Lowest level of a hexomino with free and repulsive walls

· · A ·
· · B C
D E F ·

In the union of these 6 unit squares, a particle has the energy ∫|∇ψ|² + ∮αψ², so that ∂ψ/∂n + αψ = 0 on the boundary. Here α = 2 along the left of D and the right of A; and α = 0 (free, or Neumann) on every other wall. Bound the lowest eigenvalue λ, in the continuum. Then bound the probabilities of some well-occupied squares.

Bounds, including those on probabilities, are rounded outwards (lower ones down, upper ones up). Gaps and the probabilities' ranges come from the printed bounds.

A constant ψ gives λ ≤ (2×2)/6 = 2/3. Along a straight run of squares, the energy per unit probability is at least the lowest level of an interval with the same length and end coefficients.

direction | runs | length | α at the ends | level ≥
along x | A | 1 | 0, 2 | 1.159
along x | BC | 2 | 0, 0 | 0
along x | DEF | 3 | 0, 2 | 0.202
along y | ABF | 3 | 0, 0 | 0
along y | C, D, E | 1 | 0, 0 | 0

No square's two runs are cheaper than B's, so slicing gives only λ ≥ 0.

From above, try a piecewise bilinear ψ with these corner values:

 ·  ·  7  2  ·
 ·  ·  8  7 11
 3  8 11 11 10
 3  8 11 12  ·

Summed over A to F, ∫|∇ψ|² = (124 + 76 + 52 + 150 + 54 + 4)/6 = 230/3 and ∫ψ² = (1354 + 3118 + 3442 + 1164 + 3276 + 4558)/36 = 4228/9. The integral of ψ² is 94/3 where α = 2. So λ ≤ 627/2114 ≤ 0.2966.

Hersch's method gives each shared edge its own number p, and adds p∫ψ² over that edge to the energy on one side and −p∫ψ² on the other, which changes nothing in total. Each square then separates into intervals with these Robin coefficients at their ends (α at walls), and λ is at least the lowest square's level. The table gives each interval's two coefficients and its ground state, with rounded constants and coordinates measured within the square, and adds up the exact levels, each rounded down.

square | x ends: ground state | y ends: ground state | level ≥
A | (0, 2): cos(1.08x) | (−0.72, 0): cosh(0.965(1−y)) | 1.159 − 0.931 = 0.228
B | (0, −0.25): cosh(0.522x) | (−0.06, 0.72): cos(0.709y + 0.084) | −0.273 + 0.502 = 0.229
C | (0.25, 0): cos(0.480(1−x)) | (0, 0): 1 | 0.230
D | (2, −0.55): sin(0.484x + 0.24) | (0, 0): 1 | 0.234
E | (0.55, −0.18): cos(0.491x − 0.84) | (0, 0): 1 | 0.240
F | (0.18, 0): cos(0.412(1−x)) | (0, 0.06): cos(0.243y) | 0.169 + 0.058 = 0.227

Hence λ ≥ 0.227, set by F. Subdividing tightens this. Each row below uses the optimal p on its grid for the lower bound, and Rayleigh–Ritz with piecewise biquadratic functions for the upper one. Graded parts grow as 1:3:5:… from both ends.

parts per side | numbers p | functions | lower | upper | gap/upper | time
1 | 5 | 39 | 0.231 | 0.262 | 12% | 7 ms
2 equal | 34 | 125 | 0.242 | 0.258 | 6.2% | 10 ms
4 graded | 164 | 441 | 0.2508 | 0.2548 | 1.6% | 20 ms
8 graded | 712 | 1649 | 0.2532 | 0.2544 | 0.47% | 60 ms
16 graded | 2960 | 6369 | 0.25400 | 0.25428 | 0.11% | 0.3 s

Add a potential ±v where the ground state has probability P. As a trial state it gives λ(±v) ≤ λ ± vP, so with λ ≤ 0.25428, Hersch's lower bounds on λ(+v) and λ(−v) confine P.

place | v | λ(+v) ≥ | λ(−v) ≥ | proved range of P | best trial state
F | 0.1 | 0.27833 | 0.22795 | 24.0% to 26.4% | 25.2%
C | 0.05 | 0.26569 | 0.24119 | 22.8% to 26.2% | 24.4%
B | 0.1 | 0.27264 | 0.23432 | 18.3% to 20.0% | 19.2%
E | 0.1 | 0.27074 | 0.23538 | 16.4% to 18.9% | 17.7%